Lowest level of an octomino with free and hard walls

A B · ·
C D · ·
E F G H

In the union of these 8 unit squares, a particle has the energy ∫|∇ψ|² + ∮αψ², so that ∂ψ/∂n + αψ = 0 on the boundary. Here α = ∞ (hard, ψ = 0) along the right of BD and the top of GH; and α = 0 (free, or Neumann) on every other wall. Bound the lowest eigenvalue λ, in the continuum. Which shared edges matter most to the lower bound?

Bounds are rounded outwards (lower ones down, upper ones up). Gaps and losses come from the printed bounds.

Along a straight run of squares, the energy per unit probability is at least the lowest level of an interval with the same length and end coefficients.

direction | runs | length | α at the ends | level ≥
along x | AB, CD | 2 | 0, ∞ | 0.616
along x | EFGH | 4 | 0, 0 | 0
along y | ACE, BDF | 3 | 0, 0 | 0
along y | G, H | 1 | 0, ∞ | 2.467

No square's two runs are cheaper than E's, so slicing gives only λ ≥ 0.

From above, try a piecewise bilinear ψ with these corner values:

18 13  0  ·  ·
19 13  0  ·  ·
20 15  0  0  0
20 15  7  1  0

Summed over A to H, ∫|∇ψ|² = (184 + 1014 + 196 + 1186 + 150 + 916 + 186 + 4)/6 = 1918/3 and ∫ψ² = (9022 + 2028 + 10198 + 2356 + 11100 + 3526 + 228 + 4)/36 = 19231/18. So λ ≤ 11508/19231 ≤ 0.5985.

Hersch's method gives each shared edge its own number p, and adds p∫ψ² over that edge to the energy on one side and −p∫ψ² on the other, which changes nothing in total. Each square then separates into intervals with these Robin coefficients at their ends (α at walls), and λ is at least the lowest square's level. The table gives each interval's two coefficients and its ground state, with rounded constants and coordinates measured within the square, and adds up the exact levels, each rounded down.

square | x ends: ground state | y ends: ground state | level ≥
A | (0, 0.78): cos(0.783x) | (−0.09, 0): cosh(0.305(1−y)) | 0.613 − 0.093 = 0.520
B | (−0.78, ∞): sin(0.795(1−x)) | (−0.09, 0): cosh(0.305(1−y)) | 0.631 − 0.093 = 0.538
C | (0, 0.65): cos(0.729x) | (−0.09, 0.09): exp(−0.09y) | 0.530 − 0.009 = 0.521
D | (−0.65, ∞): sin(0.990(1−x)) | (−0.45, 0.09): cosh(0.673(1−y) + 0.13) | 0.979 − 0.454 = 0.525
E | (0, 0.51): cos(0.659x) | (0, 0.09): cos(0.296y) | 0.433 + 0.087 = 0.520
F | (−0.51, 1.38): sin(0.359(1−x) + 0.25) | (0, 0.45): cos(0.624y) | 0.128 + 0.389 = 0.517
G | (−1.38, 1.23): cosh(1.39(1−x) + 1.4) | (0, ∞): cos(πy/2) | −1.934 + 2.467 = 0.533
H | (−1.23, 0): cosh(1.39(1−x)) | (0, ∞): cos(πy/2) | −1.938 + 2.467 = 0.529

Hence λ ≥ 0.517, set by F. Subdividing tightens this. Each row below uses the optimal p on its grid for the lower bound, and Rayleigh–Ritz with piecewise biquadratic functions for the upper one. Graded parts grow as 1:3:5:… from both ends.

parts per side | numbers p | functions | lower | upper | gap/upper | time
1 | 9 | 38 | 0.522 | 0.551 | 5.3% | 4 ms
2 equal | 50 | 140 | 0.534 | 0.548 | 2.6% | 9 ms
4 graded | 228 | 536 | 0.5416 | 0.5463 | 0.86% | 20 ms
8 graded | 968 | 2096 | 0.5446 | 0.5461 | 0.27% | 60 ms
16 graded | 3984 | 8288 | 0.54559 | 0.54600 | 0.075% | 0.3 s

The undivided squares give 0.5225 with optimal p. Here one edge at a time is held at p = 0, a plain Neumann cut, and the others are re-optimized.

edge | size of its best p | λ ≥ | loss
A–B | 0.79 | 0.3608 | 0.1617
F–G | 1.38 | 0.3946 | 0.1279
E–F | 0.51 | 0.3975 | 0.1250
C–D | 0.65 | 0.4315 | 0.0910
D–F | 0.44 | 0.4973 | 0.0252
C–E | 0.09 | 0.5116 | 0.0109
A–C | 0.09 | 0.5138 | 0.0087
G–H | 1.23 | 0.5160 | 0.0065
B–D | 0.08 | 0.5221 | 0.0004

The largest p, 1.38 at F–G, isn't the most needed: its two squares hold 11% of the best trial state, and those of A–B hold 27%.